Which orbitals give the best lower bound from a few operators: one S–O σ bond and two lone pairs of dimethyl sulfone

Dimethyl sulfone (C₂H₆O₂S, SMILES CS(C)(=O)=O, with its heavy atoms numbered from the left). Bond lengths in Å: S–O4 1.44. We keep 6 electrons in 4 localized RHF/6-31G* orbitals, and freeze the other 44. Filled in the mean field: 1 = σ(S–O4), 2 = p(O4), 3 = p(O5). Empty: 4 = σ*(S–O4).

Let a_p and b_p remove an up and a down electron from orbital p, and E_pq = a_p†a_q + b_p†b_q. Then H = Σ h_pq E_pq + ½ Σ (pq|rs) (E_pq E_rs − δ_qr E_ps) is defined by these rounded integrals, with h_pq = h_qp and (pq|rs) = (qp|rs) = (rs|pq). Any others are set to zero. That can drop small repulsion integrals, apart from their mean field, which we add to h. With that and the rounding, this H is only a model of the active space. Energies are in millihartree.
h11 = −3747, h22 = −2846, h33 = −2187, h44 = −2217, h14 = 285, h23 = 9
(11|11) = 848, (11|22) = 635, (11|33) = 270, (11|44) = 621, (22|22) = 686, (22|33) = 226, (22|44) = 508, (33|33) = 686, (33|44) = 323, (44|44) = 532
(12|12) = 69, (14|14) = 135, (24|24) = 26, (34|34) = 4
(11|14) = −104, (11|23) = −3, (22|14) = −135, (22|23) = −8, (33|14) = 34, (33|23) = −8, (44|14) = −60, (44|23) = −2
(12|24) = −20, (12|34) = 3, (14|23) = 5

E₀ is the lowest energy of this finite-basis H for 6 electrons with total spin 0. ⟨H⟩ is linear in the moments γ_pq = ⟨E_pq⟩ and Γ(pq|rs) = ⟨E_pq E_rs⟩ − δ_qr γ_ps, the spin-free one- and two-electron reduced density matrices (RDMs). As H is real, we can take the state to be real, with γ_pq = γ_qp and Γ(pq|rs) = Γ(rs|pq) = Γ(qp|sr). Minimizing ⟨H⟩ over all values of the moments that meet a chosen set of necessary conditions is a semidefinite program, and gives a lower bound (the variational 2-RDM method, or bootstrap).

Our operators are the excitations E_pq, the triplet excitations M_pq = √6 b_p†a_q, the singlet pairs S_pq = b_q a_p + b_p a_q, the triplet pairs T_pq = √6 a_q a_p, the hole pairs S† and T†, and c_p = √2 a_p and c†. The square roots only clear fractions. Averaging a state over all directions of its spin leaves γ and Γ unchanged, so we always do so, for trial states too. Then γ and Γ determine the averages of our operators' products. Normal ordering gives
⟨E_pq†E_rs⟩ = δ_pr γ_qs + Γ(qp|rs)
⟨M_pq†M_rs⟩ = 3δ_pr γ_qs − Γ(qp|rs) − 2Γ(qs|rp)
⟨S_pq†S_rs⟩ = Γ(pr|qs) + Γ(ps|qr)
⟨T_pq†T_rs⟩ = Γ(pr|qs) − Γ(ps|qr)
For holes, add 2δ_pq w_rs + 2δ_rs w_pq − δ_ps w_rq − δ_rq w_ps to each Γ(pq|rs), where w = δ − γ.

The N-representability conditions that we impose are:
- Sum rules, two for the number of electrons and one for the total spin: R = Σ γ_pp − 6, R_pq = Σ_r Γ(pq|rr) − 5γ_pq and V_pq = Σ_r Γ(pr|rq) + γ_pq are zero.
- Box bounds: 0 ≤ γ_pp ≤ 2, 0 ≤ Γ(pp|qq) ≤ 4, and any other γ is within ±1 and Γ within ±2.
- ⟨A†A⟩ ≥ 0 for each single operator A above.
- The square O†O has ⟨O†O⟩ ≥ 0 for every real combination O of the operators in a chosen basis, so that their moment matrix ⟨A†B⟩ is positive semidefinite. It has a block for each type of operator, and the constant 1 counts as type E. Complete blocks give the P (S, T), Q (S†, T†) and G (E, M) conditions. With only two holes, Q alone would already be exact.

This H is small enough to diagonalize, so we do that first. To make a trial state, we take the main kets of the exact lowest state, and optimize and round their amplitudes. This trial state, which we don't normalize, gives an upper bound. In its kets, pq creates the singlet pair a_p†b_q† + a_q†b_p†, and pp creates a_p†b_p†.
ψ = 100|11 22 33⟩ − 5|22 33 44⟩ − 2|11 33 44⟩
Its energy is U ≈ −10961.547, and its correlation energy, counted from its first ket, is 7.5. The orbitals hold 2.00, 2.00, 2.00 and 0.01 electrons, each rounded separately. By the gap we mean U minus the lower bound, and by a gain or loss a rise or fall of the lower bound. We also solve with complete blocks beforehand, and use that bound and E₀ to judge our progress and decide when to stop.

We start with an empty basis. The bound is then −12544.

A complete block is the same condition in any orbitals, but a few operators are not, and nor are the box bounds. We add up to 13 operators in these orbitals, and then start again in atom-centred orbitals and delocalized orbitals that span the same space. To set that budget, we made a first run in each set of orbitals, not shown here. Each could go past 11 operators while its gap was still large, but had to stop once it had 23 or more. They added 16, 13 and 18 respectively. We took the smallest number, but at least 11. At each step we look for single operators or small groups that would rule out the current minimizer, and shortlist them, mainly by cheap estimates that use ψ. We try each candidate by solving again, and keep the one that raises the bound most per operator. Those that we show or work through are picked afterwards: the winner, and a sample that favours large gains and violations. Choices are made before rounding, and ties or very near ties are broken arbitrarily. Gains, losses and computed bounds follow from the rounded gaps, so a very small gain or loss shows as zero. Moments, matrix entries, weights and other diagnostics are each rounded from unrounded values, so they can disagree in the last digits, or show as zero when small. Numbers are computed in floating point unless they are called proved. Proved bounds are rounded outwards, and the windows between them come from the printed numbers, as do percentages. By the minimizer we mean the optimal moments, taken near their analytic centre if they aren't unique.

In tables, O combines the new operators, and perhaps some already in the basis, so that its square has a negative average at the minimizer.

Steps 1 to 8, showing only what we keep:
step | gap | add | O | ⟨O†O⟩ | in ψ | gain
1 | 1582 | E14, E33 | E14 + 0.4 E33 | −1.0 | 0.64 | 326
2 | 1256 | E22 | E14 − 0.8 E22 + 0.6 E33 | −3.6 | 0.17 | 349
3 | 907 | E41 | E14 + 0.6 E41 | −1.7 | 0.60 | 257
4 | 650 | E11 | E14 − 0.8 E11 + 0.6 E22 | −3.1 | 0.17 | 164
5 | 486 | E12, E21, E24 | E12 + E21 − E24 | −12 | <0.1 | 288
6 | 197.5 | E23 | E14 + E23 | −4.0 | 0.01 | 80.4
7 | 117.1 | E42 | E24 + 0.6 E42 | −1.7 | 0.67 | 53.2
8 | 63.9 | E34 | E21 + E34 | −4.0 | <0.01 | 24.0

Step 9. The gap is 39.9. We try 23 candidates, and show 6.
add | O | ⟨O†O⟩ | in ψ | gain
1 | E23 − 0.5 E33 + 0.9 | −0.60 | 0.011 | 21.1
E44 | E23 + E44 | −4.0 | 0.01 | 21.1
M11, M14 | M11 + M14 | −3.2 | 0.01 | 17.8
M14, M44 | M14 − M44 | −10 | <0.1 | 17.8
M32, M33 | M32 + M33 | −2.4 | 0 | 4.0
S14, S44 | S14 + S44 | −6.7 | 0.01 | 17.8
We keep the constant.

Step 10. The gap is 18.82. We try 4 candidates.
(a) The minimizer has Γ(12|31) = −0.34 (0.00 in ψ; coefficient 0 in ⟨H⟩), γ11 = 1.99, Γ(12|21) = −1.98 and Γ(13|31) = −1.99. For O = E21 + E31,
⟨O†O⟩ = [γ11 + Γ(12|21)] + [γ11 + Γ(13|31)] + 2Γ(12|31) = 0.01 + 0.00 − 0.68 = −0.67, against 0.001 in ψ.
Adding E31 gains 2.36.
(b) The minimizer has γ22 = 1.99, γ23 = 0.09 and γ33 = 2. For O = E12 + E13,
⟨O†O⟩ = [γ22 + Γ(12|21)] + [γ33 + Γ(13|31)] + 2[γ23 + Γ(12|31)] = 0.01 + 0.01 − 0.50 = −0.48, against 0.010 in ψ.
Adding E13 gains 2.20.
Gains from other candidates: E32 → 3.07; E43 → 7.98.
We keep E43, which moves an electron from p(O5) to σ*(S–O4).

With 13 operators added, the bound is −10972.39 and the gap is 10.84.

The dual solution is a certificate: it writes ⟨H⟩ as the bound plus nonnegative terms, such as weighted squares. A term's slack is its value in ψ, so the slacks add up to the gap and show where the bound, or ψ, falls short. In a tight certificate, an operator's square can therefore have a large weight only if the operator nearly annihilates ψ. A certificate's split into squares isn't unique, so squares that we quote in different places can come from different splits.

The sum-of-squares certificate for the conditions that we chose, rounded to rational numbers and verified in exact arithmetic, proves E₀ ≥ −10972.40. These are some of its main squares:
weight | operator | slack
649 | E14 + 0.13 E33 − 0.1 E22 + 0.1 E41 + … | 3.9
146 | E24 − 0.13 E12 − 0.13 E21 + 0.09 E42 + … | 1.4
37 | E21 + 0.86 E12 + … | 0.3
To see why E14 and E41 go together, note that E14|22 33 44⟩ = E41|11 22 33⟩. These kets have amplitudes −5 and 100 in ψ, so they cancel in E14 + 0.05 E41. Its square averages to 0 in ψ, against 0.0050 for E14 alone.
Since E24 puts an electron into the nearly full p(O4), it nearly annihilates ψ, and its square averages to only 0.0008 there.
Since E21 puts an electron into the nearly full p(O4), it nearly annihilates ψ, and its square averages to only 0.0008 there.

With the trial state, we have proved −10972.40 ≤ E₀ ≤ −10961.54, a window of 10.86, or 1.4 times ψ's correlation energy. Our earlier diagonalization gave E₀ ≈ −10961.60, so the lower bound is off by 10.80 and the upper by 0.06.

Now take atom-centred orbitals. In terms of the first set of orbitals χ, they are:
1 = sp(S→O4) ≈ 0.61χ1 + 0.80χ4
2 = sp(O4→S) ≈ 0.80χ1 − 0.61χ4
3 = p(O4) ≈ χ2
4 = p(O5) ≈ χ3
The integrals are rounded afresh, so E₀ may change a little:
h11 = −2504, h22 = −3460, h33 = −2846, h44 = −2186, h12 = −660, h34 = 11
(11|11) = 595, (11|22) = 516, (11|33) = 424, (11|44) = 337, (22|22) = 995, (22|33) = 718, (22|44) = 256, (33|33) = 686, (33|44) = 226, (44|44) = 686
(12|12) = 30, (13|13) = 22, (14|14) = 4, (23|23) = 73
(11|12) = 61, (11|34) = 2, (22|12) = 48, (22|34) = −8, (33|12) = 26, (33|34) = −8, (44|12) = −16, (44|34) = −8
(13|14) = 2, (13|23) = 16, (23|24) = −2

As before, we first diagonalize H, solve with complete blocks, and make a trial state:
ψ = 100|22 33 44⟩ + 83|12 33 44⟩ + 55|11 33 44⟩ − 3|11 22 44⟩
Its energy is U ≈ −10958.616, and its correlation energy, counted from the determinant of its most occupied natural orbitals, is 7.6. The orbitals hold 0.74, 1.26, 2.00 and 2.00 electrons.

With the same starting basis, the bound is −11695.

Step 1. The gap is 736. We try 22 candidates, and show 10.
Terms with most slack, taking at most one from each block: 73(2 + Γ(23|23)) has 145; 30(2 + Γ(12|12)) has 72.
(a) The minimizer has Γ(13|13) = −2 (−0.02 in ψ; coefficient 22 in ⟨H⟩, counting every term with this moment), Γ(12|12) = −2 (0.41 in ψ; coefficient 30 in ⟨H⟩), Γ(23|23) = −2 (−0.01 in ψ; coefficient 73 in ⟨H⟩), Γ(11|11) = 0, Γ(22|22) = 2 and Γ(33|33) = 0. For O = S11 + S33 + 0.7 S22,
⟨O†O⟩ = 2Γ(11|11) + 2Γ(33|33) + 0.98Γ(22|22) + 4Γ(13|13) + 2.8Γ(12|12) + 2.8Γ(23|23) = 0.00 + 0.00 + 1.96 − 8.00 − 5.60 − 5.60 = −17.24, against 6.2 in ψ.
Adding S11, S22 and S33 would constrain Γ(23|23), Γ(12|12) and Γ(13|13), whose box-bound terms have slack 145 + 72 + 44 = 261. They gain 145.
(b) The minimizer has Γ(13|13) = −2 (−0.02 in ψ; coefficient 22 in ⟨H⟩) and Γ(12|12) = −2 (0.41 in ψ; coefficient 30 in ⟨H⟩). For A = S11†, B = S33†, C = S12† and D = S22†,
⟨A†A⟩ = 4 − 4γ11 + 2Γ(11|11) = 0
⟨A†B⟩ = 2Γ(13|13) = −4, ⟨B†B⟩ = 4 − 4γ33 + 2Γ(33|33) = 0
⟨A†C⟩ = −2γ12 + 2Γ(11|12) = −4, ⟨B†C⟩ = 2Γ(13|23) = −4, ⟨C†C⟩ = 2 − γ11 − γ22 + Γ(11|22) + Γ(12|21) = 0
⟨A†D⟩ = 2Γ(12|12) = −4, ⟨B†D⟩ = 2Γ(23|23) = −4, ⟨C†D⟩ = −2γ12 + 2Γ(12|22) = 2, ⟨D†D⟩ = 4 − 4γ22 + 2Γ(22|22) = 0
So O = A + B + 0.7C + 0.7D has ⟨O†O⟩ = −28, against 0.9 in ψ.
Adding S11†, S12†, S22† and S33† would constrain Γ(23|23), Γ(12|12), Γ(13|23), Γ(13|13) and 2 more, whose box-bound terms have slack 145 + 72 + 65 + 44 + 65 = 391. They gain 410.
Gains from other candidates: E13, E23 and E32 → 229; E21 and E22 → 70; M13, M23 and M31 → 178; M13, M23, M31 and M32 → 382; M23 and M32 → 138; S11†, S22† and S33† → 250; S22† and S33† → 146; c1† and c2† → 158.
We keep S11†, S12†, S22† and S33†. The operator S11† + 1.3 S12† puts an electron into the bonding combination of sp(S→O4) and sp(O4→S), φ1 + 1.3φ2 (where φ_p is orbital p), which already holds 1.99 electrons. So its square averages to only 0.009 in ψ, against 1.5 for S11† alone. The new certificate has S11† in the square of S12† + 0.46 S11† + 0.43 S22† + 0.31 S33†, with weight 38, and its cross terms with S11† supply 70 of the coefficient 122 of Γ(11|12) in ⟨H⟩.

Step 2. The gap is 326. We try 22 candidates, and show 11.
(a) The minimizer has Γ(11|22) = 2 (0.52 in ψ), Γ(11|12) = 1 (0.34 in ψ; coefficient 122 in ⟨H⟩), γ11 = 1, Γ(11|11) = 0 and Γ(12|21) = −1. For O = M21 + 0.6 M11,
⟨O†O⟩ = [3γ11 − 2Γ(11|22) − Γ(12|21)] + 0.36[3γ11 − 3Γ(11|11)] − 3.6Γ(11|12) = 0.00 + 1.08 − 3.60 = −2.52, against 0.01 in ψ.
Adding M11 and M21 gains 182.
(b) The minimizer has Γ(22|22) = 2 (0.75 in ψ), Γ(12|22) = 1 (0.62 in ψ; coefficient 96 in ⟨H⟩) and γ22 = 2. For O = M22 + 0.6 M12,
⟨O†O⟩ = [3γ22 − 3Γ(22|22)] + 0.36[3γ22 − 2Γ(11|22) − Γ(12|21)] − 3.6Γ(12|22) = 0.00 + 1.08 − 3.60 = −2.52, against 0.12 in ψ.
Adding M12 and M22 gains 182.
(c) The minimizer has Γ(13|41) = −2 (0.00 in ψ; coefficient 4 in ⟨H⟩), Γ(11|34) = −2 (0.00 in ψ; coefficient 4 in ⟨H⟩), γ33 = 1 (2.00 in ψ), Γ(33|44) = 2 and Γ(34|43) = −1. For O = M43 − 0.8 M11,
⟨O†O⟩ = [3γ33 − 2Γ(33|44) − Γ(34|43)] + 0.64[3γ11 − 3Γ(11|11)] + 1.6[Γ(11|34) + 2Γ(13|41)] = 0.00 + 1.92 − 9.60 = −7.68, against 1.0 in ψ.
Adding M11 and M43 would constrain Γ(13|41) and Γ(11|34), whose box-bound terms have slack 27 + 21 = 48. They gain 40.
Gains from other candidates: the constant and E21 → 55; E11 and E12 → 109; E13 and E23 → 67; M13, M31 and M41 → 45; S34† → 22; S44† → 8; T13 and T23 → 81; c1† and c2† → 122.
We keep M11 and M21. The operator M11 + 1.3 M21 puts an electron into the bonding combination of sp(S→O4) and sp(O4→S), φ1 + 1.3φ2, which already holds 1.99 electrons. So its square averages to only 0.030 in ψ, against 1.5 for M11 alone. The new certificate has M11 in the square of M21 + 0.61 M11, with weight 257.

Step 3. The gap is 144.0. We try 22 candidates, and show 11.
Terms with most slack: 32(2 + Γ(13|32)) has 33; 14(2 + Γ(13|41)) has 27.
(a) The minimizer has Γ(13|41) = −2 (0.00 in ψ; coefficient 4 in ⟨H⟩), Γ(11|34) = −2 (0.00 in ψ; coefficient 4 in ⟨H⟩), γ11 = 0.70, γ33 = 2.00, Γ(11|11) = 0.19, Γ(33|44) = 4.00 and Γ(34|43) = −2.00. For O = M43 − 0.9 M11,
⟨O†O⟩ = [3γ33 − 2Γ(33|44) − Γ(34|43)] + 0.81[3γ11 − 3Γ(11|11)] + 1.8[Γ(11|34) + 2Γ(13|41)] = 0.00 + 1.24 − 10.80 = −9.56, against 1.2 in ψ.
Adding M43 would constrain Γ(13|41) and Γ(11|34), whose box-bound terms have slack 27 + 21 = 48. It gains 40.9.
(b) The minimizer has Γ(13|14) = −2 (0.00 in ψ; coefficient 4 in ⟨H⟩), Γ(23|24) = 2 (0.00 in ψ; coefficient −4 in ⟨H⟩), Γ(12|12) = 0.39 and Γ(22|22) = 0.79. For O = S34 + 0.9 S11 − 0.8 S22,
⟨O†O⟩ = [Γ(33|44) + Γ(34|43)] + 1.62Γ(11|11) + 1.28Γ(22|22) + 3.6Γ(13|14) − 3.2Γ(23|24) − 2.88Γ(12|12) = 2.00 + 0.31 + 1.01 − 7.20 − 6.40 − 1.12 = −11.40, against 2.1 in ψ.
Adding S11, S22 and S34 would constrain Γ(13|14) and Γ(23|24), whose box-bound terms have slack 8 + 8 = 16. They gain 13.8.
(c) The minimizer has Γ(13|32) = −2 (−0.96 in ψ; coefficient 32 in ⟨H⟩), Γ(11|22) = 0.51, Γ(12|21) = 0.51, Γ(12|33) = 1.79 and Γ(33|33) = 2.00. For O = M33 − 0.9 M21,
⟨O†O⟩ = [3γ33 − 3Γ(33|33)] + 0.81[3γ11 − 2Γ(11|22) − Γ(12|21)] + 1.8[Γ(12|33) + 2Γ(13|32)] = 0.00 + 0.46 − 3.98 = −3.52, against 0.55 in ψ.
Adding M33 would constrain Γ(13|32), whose box-bound term has slack 33. It gains 35.3.
Gains from other candidates: E14, E31 and E41 → 43.2; E31 and E32 → 33.7; M34 → 40.6; S13 and S14 → 36.2; S34† → 21.7; T13 and T23 → 13.5; T13† and T14† → 22.7; T13† and T23† → 14.1.
We keep M43, which moves an electron from p(O4) to p(O5) and flips its spin.

Steps 4 to 8, showing only what we keep:
step | gap | add | O | ⟨O†O⟩ | in ψ | gain
4 | 103.1 | M33 | M33 − 0.9 M21 | −3.5 | 0.55 | 35.3
5 | 67.8 | S34† | S22† − S34† | −7.6 | 0.45 | 21.7
6 | 46.1 | M31, M41 | M31 − M41 | −6.0 | <0.01 | 24.1
7 | 22.04 | S44† | S34† + S44† | −8.0 | 0 | 15.99
8 | 6.05 | M32 | M31 − M32 | −0.29 | 0.004 | 5.93

With 13 operators added, the bound is −10958.731 and the gap is 0.115.

For a proof in whole numbers, we take the conditions that we chose, and leave out operators or split blocks wherever that loses little. We then search for whole numbers near their sum-of-squares certificate for 400⟨H⟩, by lattice reduction and simulated annealing, having found nothing good enough for 40⟨H⟩ or 100⟨H⟩. Each Gram matrix Z below is given by its lower triangle. It is positive semidefinite, since in Gaussian elimination every pivot is positive, and so Σ Z_AB ⟨A†B⟩ ≥ 0.

M21: 107106
M33: 1334 76218
M43: 0 3066 49348
M11: 70792 1004 266 46792
Pivots: 107106, 76201, 49225, 0.26

M41: 13972
M31: −2133 13526
M32: 0 −9068 6248
Pivots: 13972, 13200, 19

S12†: 154538
S44†: 0 102596
S33†: 3200 0 100551
S11†: 121588 400 2200 99563
S34†: 0 400 4999 400 70848
S22†: 12800 0 7300 3000 −400 14304
Pivots: 154538, 102596, 100485, 3897, 70554, 2.2

Single squares, with |O|² = O†O: 93029|S14†|² + 83300|T34†|² + 68351|T14†|²
Sum rules: −260052 R + 82519 R11 − 12800 R12 + 183555 R22 + 116141 R33 − 6400 R34 − 81155 R44 − 22269 V11 − 13163 V22 + 48611 V33 − 1600 V34 + 13163 V44
Subtract the averages of all these from 400⟨H⟩. For example, these coefficients of 400⟨H⟩ split as follows:
γ12: −528000 = −54408 (M) − 537552 (S†) + 64000 (sum rules) − 40 (remainder)
Γ(11|12): 48800 = −424752 (M) + 486352 (S†) − 12800 (sum rules)
Γ(12|22): 38400 = 51200 (S†) − 12800 (sum rules)
Γ(12|33): 20800 = 33604 (M) − 12800 (sum rules) − 4 (remainder)
Γ(12|44): −12800 = −12800 (sum rules)
Γ(13|31): 8800 = −17542 (M) + 26342 (sum rules)
Γ(13|32): 12800 = 12800 (M)
Γ(23|32): 29200 = −6248 (M) + 35448 (sum rules)
The remainder is −4375104 − 40γ12 − 4γ34 − 4072γ44 − 4Γ(12|33) − 2Γ(13|41) − 38Γ(33|44) + 26Γ(34|43), which by the box bounds is at least −4383508.
So E₀ ≥ −4383508/400. The computed bound was −10958.731, so this shorter proof gives up 0.039.

With the trial state, we have proved −10958.770 ≤ E₀ ≤ −10958.616, a window of 0.154, or 2.0% of ψ's correlation energy. Our earlier diagonalization gave E₀ ≈ −10958.626, so the lower bound is off by 0.144 and the upper by 0.010.

Now take delocalized orbitals. In terms of the first set of orbitals χ, they are:
1 = σ(S–O4) ≈ χ1
2 = p(O4) + p(O5) ≈ 0.71χ2 + 0.71χ3
3 = p(O4) − p(O5) ≈ 0.71χ2 − 0.71χ3
4 = σ*(S–O4) ≈ χ4
The integrals are rounded afresh, so E₀ may change a little:
h11 = −3746, h22 = −2506, h33 = −2524, h44 = −2217, h14 = 285, h23 = −330
(11|11) = 848, (11|22) = 449, (11|33) = 455, (11|44) = 621, (22|22) = 442, (22|33) = 455, (22|44) = 413, (33|33) = 472, (33|44) = 418, (44|44) = 532
(12|12) = 35, (13|13) = 35, (14|14) = 135, (23|23) = 230, (24|24) = 15, (34|34) = 15
(11|14) = −104, (11|23) = 182, (22|14) = −45, (33|14) = −55, (44|14) = −60, (44|23) = 92
(12|13) = 34, (12|24) = −8, (12|34) = −11, (13|24) = −10, (13|34) = −12, (14|23) = −84, (24|34) = 11

As before, we first diagonalize H, solve with complete blocks, and make a trial state:
ψ = 200|11 22 33⟩ − 11|22 33 44⟩ − 2|11 22 44⟩ + 2|11 23 44⟩ − 2|11 33 44⟩
Its energy is U ≈ −10961.538, and its correlation energy, counted from its first ket, is 7.5. The orbitals hold 1.99, 2.00, 2.00 and 0.01 electrons.

With the same starting basis, the bound is −14521.

Step 1. The gap is 3559. We try 22 candidates, and show 9.
Terms with most slack: 240(2 + Γ(11|23)) has 480; 230(2 + Γ(23|23)) has 460; 168(2 − Γ(14|23)) has 336.
(a) The minimizer has Γ(11|23) = −2 (0.00 in ψ; coefficient 364 in ⟨H⟩), Γ(12|31) = −2 (0.00 in ψ; coefficient 68 in ⟨H⟩), γ11 = 2, Γ(11|22) = 4, Γ(11|33) = 4, Γ(12|21) = −2 and Γ(13|31) = −2. For O = M21 − M31,
⟨O†O⟩ = [3γ11 − 2Γ(11|22) − Γ(12|21)] + [3γ11 − 2Γ(11|33) − Γ(13|31)] + 2[2Γ(11|23) + Γ(12|31)] = 0.00 + 0.00 − 12.00 = −12.00, against 0 in ψ.
Adding M21 and M31 would constrain Γ(11|23) and Γ(12|31), whose box-bound terms have slack 480 + 219 = 699. They gain 762.
(b) The minimizer has Γ(11|14) = 2 (0.00 in ψ; coefficient −208 in ⟨H⟩), γ14 = −0.80 (0.00 in ψ; coefficient 570 in ⟨H⟩), γ44 = 0, Γ(11|11) = 2, Γ(11|44) = 0 and Γ(14|41) = 0. For O = M11 + M14,
⟨O†O⟩ = [3γ11 − 3Γ(11|11)] + [3γ44 − 2Γ(11|44) − Γ(14|41)] + 2[3γ14 − 3Γ(11|14)] = 0.00 + 0.00 − 16.80 = −16.80, against less than 0.1 in ψ.
Adding M11 and M14 would constrain Γ(11|14), whose box-bound term has slack 150. They gain 205.
Gains from other candidates: E14, E23 and E32 → 1132; E14, E23 and E41 → 911; M12 and M13 → 712; M23 and M32 → 460; M24 and M31 → 248; S12 and S13 → 356; S12† and S13† → 610.
We keep M21 and M31. The operator M21 − M31 puts an electron into the combination of orbitals φ2 − φ3, which already holds 2.00 electrons. So its square averages to 0 in ψ, against 0.0012 for M21 alone. The new certificate has M21 in the square of M21 − 0.91 M31, with weight 70, and its cross terms with M21 supply 254 of the coefficient 364 of Γ(11|23) in ⟨H⟩.

Step 2. The gap is 2797. We try 22 candidates, and show 12.
(a) The minimizer has Γ(23|23) = −2 (0.00 in ψ; coefficient 230 in ⟨H⟩), Γ(14|23) = 2 (0.00 in ψ; coefficient −168 in ⟨H⟩), Γ(14|32) = 2 (0.00 in ψ; coefficient −168 in ⟨H⟩), γ22 = 2, γ33 = 2, γ44 = 0, Γ(14|41) = 0 and Γ(23|32) = −2. For O = E14 − E23 − E32,
⟨O†O⟩ = [γ44 + Γ(14|41)] + [γ33 + Γ(23|32)] + [γ22 + Γ(23|32)] − 2Γ(14|32) − 2Γ(14|23) + 2Γ(23|23) = 0.00 + 0.00 + 0.00 − 4.00 − 4.00 − 4.00 = −12.00, against less than 0.1 in ψ.
Adding E14, E23 and E32 would constrain Γ(23|23), Γ(14|23) and Γ(14|32), whose box-bound terms have slack 460 + 336 + 336 = 1132. They gain 1132.
(b) The minimizer has Γ(12|12) = −2 (0.00 in ψ; coefficient 35 in ⟨H⟩), γ11 = 2, Γ(11|22) = 4 and Γ(12|21) = −2. For O = M12 − M21,
⟨O†O⟩ = [3γ22 − 2Γ(11|22) − Γ(12|21)] + [3γ11 − 2Γ(11|22) − Γ(12|21)] + 6Γ(12|12) = 0.00 + 0.00 − 12.00 = −12.00, against less than 0.1 in ψ.
Adding M12 would constrain Γ(12|13) and Γ(12|12), whose box-bound terms have slack 136 + 70 = 206. It gains 206.
(c) The minimizer has Γ(22|22) = 2 and Γ(33|33) = 2. For O = S22† + S33†,
⟨O†O⟩ = [4 − 4γ22 + 2Γ(22|22)] + [4 − 4γ33 + 2Γ(33|33)] + 4Γ(23|23) = 0.00 + 0.00 − 8.00 = −8.00, against less than 0.01 in ψ.
Adding S22† and S33† would constrain Γ(23|23), whose box-bound term has slack 460. They gain 460.
Gains from other candidates: E14, E23 and E41 → 908; E23 and E32 → 460; M12 and M42 → 356; M13 → 206; M24 → 270; M34 → 259; S24 and S34 → 325; S11† and S14† → 205; S24† and S34† → 428.
We keep E14, E23 and E32.

Step 3. The gap is 1665. We try 22 candidates, and show 9.
(a) The minimizer has Γ(11|14) = 2 (0.00 in ψ; coefficient −208 in ⟨H⟩) and Γ(12|13) = −2 (0.00 in ψ; coefficient 68 in ⟨H⟩). For A = S11†, B = S14† and C = S23†,
⟨A†A⟩ = 4 − 4γ11 + 2Γ(11|11) = 0
⟨A†B⟩ = −2γ14 + 2Γ(11|14) = 5.60, ⟨B†B⟩ = 2 − γ11 − γ44 + Γ(11|44) + Γ(14|41) = 0
⟨A†C⟩ = 2Γ(12|13) = −4, ⟨B†C⟩ = Γ(12|43) + Γ(13|42) = 4, ⟨C†C⟩ = 2 − γ22 − γ33 + Γ(22|33) + Γ(23|32) = 0
So O = A − B + 0.9C has ⟨O†O⟩ = −26, against less than 0.1 in ψ.
Adding S11†, S14† and S23† would constrain Γ(11|14), Γ(12|13), Γ(12|43) and Γ(13|42), whose box-bound terms have slack 150 + 136 + 44 + 40 = 370. They gain 421.
(b) The minimizer has Γ(24|43) = −2 (0.00 in ψ; coefficient 22 in ⟨H⟩), Γ(23|44) = −2 (0.00 in ψ; coefficient 184 in ⟨H⟩), Γ(22|44) = 0, Γ(24|42) = 0, Γ(33|44) = 0 and Γ(34|43) = 0. For O = S24 + S34,
⟨O†O⟩ = [Γ(22|44) + Γ(24|42)] + [Γ(33|44) + Γ(34|43)] + 2[Γ(23|44) + Γ(24|43)] = 0.00 + 0.00 − 8.00 = −8.00, against 0.01 in ψ.
Adding S24 and S34 would constrain Γ(24|43) and Γ(23|44), whose box-bound terms have slack 264 + 148 = 412. They gain 325.
(c) The minimizer has Γ(14|14) = −2 (−0.11 in ψ; coefficient 135 in ⟨H⟩), γ11 = 2, γ44 = 0 and Γ(14|41) = 0. For O = E14 + 0.6 E41,
⟨O†O⟩ = [γ44 + Γ(14|41)] + 0.36[γ11 + Γ(14|41)] + 1.2Γ(14|14) = 0.00 + 0.72 − 2.40 = −1.68, against 0.59 in ψ.
Adding E41 would constrain Γ(14|14), whose box-bound term has slack 255. It gains 256.
Gains from other candidates: E44 → 187; M12 → 206; M12, M34 and M42 → 487; M12 and M42 → 356; M13 → 206; S24† and S34† → 428.
We keep E41, which moves an electron from σ(S–O4) to σ*(S–O4). Note that E14|22 33 44⟩ = E41|11 22 33⟩. These kets have amplitudes −11 and 200 in ψ, so they cancel in E14 + 0.055 E41. Its square averages to 0 in ψ, against 0.0060 for E14 alone. The new certificate has E41 in the square of E14 − 0.11 E23 − 0.11 E32 + 0.1 E41, with weight 665, and its cross terms with E41 supply all of the coefficient 135 of Γ(14|14) in ⟨H⟩.

Steps 4 to 8, showing only what we keep:
step | gap | add | O | ⟨O†O⟩ | in ψ | gain
4 | 1409 | S24†, S34† | S24† + S34† | −9.0 | 0 | 428
5 | 981 | M13 | M13 − M21 | −12 | <0.1 | 206
6 | 775 | M12, M42 | M12 − M21 − 0.7 M42 | −25 | 3.0 | 316
7 | 459 | M34 | M13 + M34 | −12 | <0.1 | 178
8 | 280.6 | E44 | E14 + E44 | −3.9 | 0.02 | 124.5

With 13 operators added, the bound is −11117.6 and the gap is 156.1.

For a proof in whole numbers, we take the conditions that we chose, and leave out operators or split blocks wherever that loses little. We then search for whole numbers near their sum-of-squares certificate for ⟨H⟩, by lattice reduction and simulated annealing. Each Gram matrix Z below is given by its lower triangle. It is positive semidefinite, since in Gaussian elimination every pivot is positive, and so Σ Z_AB ⟨A†B⟩ ≥ 0.

E14: 385
E44: 81 186
E23: −51 6 141
E32: −51 −1 115 96
E41: 67 −40 −13 −11 29
Pivots: 385, 169, 133, 1.9, 0.009

M31: 69
M12: −24 67
M13: −6 −18 63
M21: −54 −6 13 54
M34: −12 3 4 11 17
M42: 4 −16 10 3 −3 5
Pivots: 69, 59, 56, 1.3, 14, 0.04

S34†: 84
S24†: 49 71
Pivots: 84, 42

Single squares, with |O|² = O†O: 194|S13†|² + 182|S12†|² + 81|S11†|² + 208|T23†|²
Sum rules: −1372 R + 389 R11 − 154 R14 + 120 R22 + 76 R23 + 136 R33 + 232 R44 − 127 V11 − 48 V14 + 101 V22 − 76 V23 + 100 V33 − 152 V44
Subtract the averages of all these from ⟨H⟩. For example, these coefficients of ⟨H⟩ split as follows:
Γ(11|23): 364 = 288 (M) + 76 (sum rules)
Γ(12|21): 35 = −121 (M) + 182 (single squares) − 26 (sum rules)
Γ(13|31): 35 = −132 (M) + 194 (single squares) − 27 (sum rules)
Γ(14|14): 135 = 134 (E) + 1 (remainder)
Γ(23|32): 230 = 237 (E) − 208 (single squares) + 201 (sum rules)
Γ(24|24): 15 = 15 (remainder)
Γ(24|34): 22 = 18 (M) + 4 (remainder)
Γ(34|34): 15 = 15 (remainder)
The remainder is −10866 − 70γ22 + 2γ23 − 6Γ(11|14) − Γ(12|12) + 2Γ(12|13) + 2Γ(12|42) − Γ(13|13) + Γ(14|14) − 4Γ(14|33) − 9Γ(22|33) + 15Γ(24|24) + 4Γ(24|34) + 15Γ(34|34), which by the box bounds is at least −11146.
So E₀ ≥ −11146. The computed bound was −11117.6, so this shorter proof gives up 28.4.

With the trial state, we have proved −11146.0 ≤ E₀ ≤ −10961.5, a window of 184.5, or 25 times ψ's correlation energy. Our earlier diagonalization gave E₀ ≈ −10961.6, so the lower bound is off by 184.4 and the upper by 0.1.

Each set of orbitals has its own trial state, and complete blocks would leave them gaps of 0.057, 0.010 and 0.037. So to compare them, we give how far each gap is above that:
operators added, at most | localized orbitals | atom-centred orbitals | delocalized orbitals
0 | 1582 | 736 | 3559
3 | 907 | 736 | 2797
5 | 486 | 326 | 1665
8 | 197.4 | 67.8 | 981
10 | 63.8 | 46.1 | 775
13 | 10.78 | 0.105 | 156.1